Ground-state bootstrap of a chain of double wells

On the whole of ℝ⁴, with ħ = 1, H = ½(p_x² + p_y² + p_z² + p_w²) + V and
  V = −2(x² + y² + z² + w²) + (x⁴ + y⁴ + z⁴ + w⁴) + 0.25[(y² − z²)² + (z² − w²)²] + 0.5x²y².
Bound the ground energy E₀ on both sides.

Bounds, including derived ones, are rounded outwards (lower ones down, upper ones up). Widths and growth factors come from the printed numbers, and keep two significant digits.

Expanded, V = x⁴ + 0.5x²y² + 1.25y⁴ − 0.5y²z² + 1.5z⁴ − 0.5z²w² + 1.25w⁴ − 2x² − 2y² − 2z² − 2w². The ground state is invariant under w → −w, z → −z, y → −y and x → −x. The partial derivatives of V are
  V_x = 4x³ + xy² − 4x
  V_y = x²y + 5y³ − yz² − 4y
  V_z = −y²z + 6z³ − zw² − 4z
  V_w = −z²w + 5w³ − 4w
Stationarity, ⟨[H, O]⟩ = 0, gives
  O = xp_x: ⟨p_x²⟩ = 4⟨x⁴⟩ + ⟨x²y²⟩ − 4⟨x²⟩
  O = yp_y: ⟨p_y²⟩ = ⟨x²y²⟩ + 5⟨y⁴⟩ − ⟨y²z²⟩ − 4⟨y²⟩
  O = zp_z: ⟨p_z²⟩ = −⟨y²z²⟩ + 6⟨z⁴⟩ − ⟨z²w²⟩ − 4⟨z²⟩
  O = wp_w: ⟨p_w²⟩ = −⟨z²w²⟩ + 5⟨w⁴⟩ − 4⟨w²⟩
So E₀ = ⟨ε⟩, with ε = 3x⁴ + 1.5x²y² + 3.75y⁴ − 1.5y²z² + 4.5z⁴ − 1.5z²w² + 3.75w⁴ − 4x² − 4y² − 4z² − 4w².

Every state has ⟨O†O⟩ ≥ 0, and the ground state also has ⟨O†[H, O]⟩ ≥ 0, as O cannot lower its energy. For O = ∂_x + W, with a polynomial W, these are ⟨P⟩ ≥ 0 and ⟨N⟩ ≥ 0, where
  P = xV_x + W² − W_x, N = ½V_xx − 2WV_x + 0.5|∇W|², and likewise in the other variables.

From below:
  O = ∂_x + 0.6x: P₁ = 4x⁴ + x²y² − 3.64x² − 0.6
  O = ∂_y + 0.6y: P₂ = x²y² + 5y⁴ − y²z² − 3.64y² − 0.6
  O = ∂_z + 0.5z: P₃ = −y²z² + 6z⁴ − z²w² − 3.75z² − 0.5
  O = ∂_w + 0.5w: P₄ = −z²w² + 5w⁴ − 3.75w² − 0.5
  ε − 0.5P₁ − 0.5P₂ − 0.5P₃ − 0.5P₄ = x⁴ + 0.5x²y² + 1.25y⁴ − 0.5y²z² + 1.5z⁴ − 0.5z²w² + 1.25w⁴ − 2.18x² − 2.18y² − 2.125z² − 2.125w² + 1.1
This equals −3.2 + vᵀGv, where the positive pivots of G's Gaussian elimination show that it is a sum of squares:
  v = (w², z², y², x², 1), G = [1.25, −0.25, 0, 0, −1.0625; −0.25, 1.5, −0.25, 0, −1.0625; 0, −0.25, 1.25, 0.25, −1.09; 0, 0, 0.25, 1, −1.09; −1.0625, −1.0625, −1.09, −1.09, 4.3], pivots ≈ 1.3, 1.5, 1.2, 0.95, 0.15
Hence E₀ ≥ −3.2.

From above:
  O = ∂_x + 2.4x: N₅ = −19.2x⁴ − 4.8x²y² + 25.2x² + 0.5y² + 0.88
  O = ∂_y + 2.9y: N₆ = −5.8x²y² − 29y⁴ + 5.8y²z² + 0.5x² + 30.7y² − 0.5z² + 2.205
  O = ∂_z + 3z: N₇ = 6y²z² − 36z⁴ + 6z²w² − 0.5y² + 33z² − 0.5w² + 2.5
  O = ∂_w + 2.6w: N₈ = 5.2z²w² − 26w⁴ − 0.5z² + 28.3w² + 1.38
  −ε − 0.16N₅ − 0.13N₆ − 0.13N₇ − 0.15N₈ = 0.072x⁴ + 0.022x²y² + 0.02y⁴ − 0.034y²z² + 0.18z⁴ − 0.06z²w² + 0.15w⁴ − 0.097x² − 0.006y² − 0.15z² − 0.18w² − 0.95945
This equals −1.13 + vᵀGv:
  v = (w², z², y², x², 1), G = [0.15, −0.03, 0, 0, −0.09; −0.03, 0.18, −0.017, 0, −0.075; 0, −0.017, 0.02, 0.011, −0.003; 0, 0, 0.011, 0.072, −0.0485; −0.09, −0.075, −0.003, −0.0485, 0.17055], pivots ≈ 0.15, 0.17, 0.018, 0.065, 0.033
Hence E₀ ≤ 1.13.

Give weight 1 to x, y, z and w and weight 2 to each momentum. Both conditions, for all O up to a total weight, and stationarity, for products of two such O, form a semidefinite program in the moments. Its least and greatest ⟨H⟩ bound E₀, and its duals are checked exactly. The width between the bounds is relative to the zero-point energy, E₀ − min V ≈ 3.54.

constraints | free moments | lower | upper | width | seconds
⟨V⟩ with position moments only | 14 | −3.5933 | none | — | 0.07
weight 2, without ⟨O†[H, O]⟩ ≥ 0 | 14 | −3.06 | none | — | 0.1
weight 2 (19 operators) | 14 | −3.06 | 0.93 | 1.1 | 0.2
weight 3 (55 operators) | 40 | −0.18 | 0.84 | 0.29 | 0.6
weight 4 (140 operators) | 93 | −0.0537 | 0.18 | 0.066 | 3
weight 5 (316 operators) | 205 | −0.051734 | −0.0482 | 0.0010 | 42

Trial states give E₀ ≤ −0.040 (Hartree product) and E₀ ≤ −0.051682 (26 oscillator states a variable). The bootstrap's upper bound passes the first at weight 5.

With constraints left out at weight 4, each bound's distance from the opposite end of the best interval, [−0.051734, −0.051682], grows by the factor in brackets:

restriction | lower | upper
no O above weight 2 mixes variables | −0.32 (×130) | 0.79 (×3.6)
⟨O†O⟩ only without momenta | −2.06 (×1000) | 0.75 (×3.5)
⟨O†[H, O]⟩ ≥ 0 only to weight 3, stationarity kept | −0.18 (×64) | 0.84 (×3.8)
⟨O†O⟩ only to weight 3 | −0.17 (×59) | 0.60 (×2.8)
no O of weight 4 acts on w | −0.091 (×19) | 0.41 (×2.0)

The same constraints bound other means. The further columns are uncertified.

mean of | certified at weight 4 | a loose optimum at weight 2, without ⟨O†[H, O]⟩ ≥ 0 | Hartree product state
x² | [0.494, 0.541] | 0.86 | 0.52
y² | [0.449, 0.497] | 0.90 | 0.47
z² | [0.455, 0.526] | 1.03 | 0.48
w² | [0.489, 0.561] | 1.05 | 0.52
x²y² | [0.210, 0.250] | 0.77 | 0.24
z²w² | [0.232, 0.315] | 1.08 | 0.25
y²w² | [0.217, 0.290] | 0.94 | 0.24
x⁴ | [0.585, 0.653] | 0.74 | 0.61
p_x² | [0.591, 0.683] | 0.29 | 0.61

The covariance of x² and y² is in [−0.059, 0.029], which leaves its sign open. O = w + 0.03z²w − 0.14w³ has zero mean, ⟨O[H, O]⟩ ≤ 0.3556 and ⟨O²⟩ ≥ 0.3614, so E₁ − E₀ ≤ 0.984 (diagonalization gives 0.883). The variance of w is at least 0.489, so the dipole sum rule makes its polarizability at least 4 × 0.489² ≥ 0.956.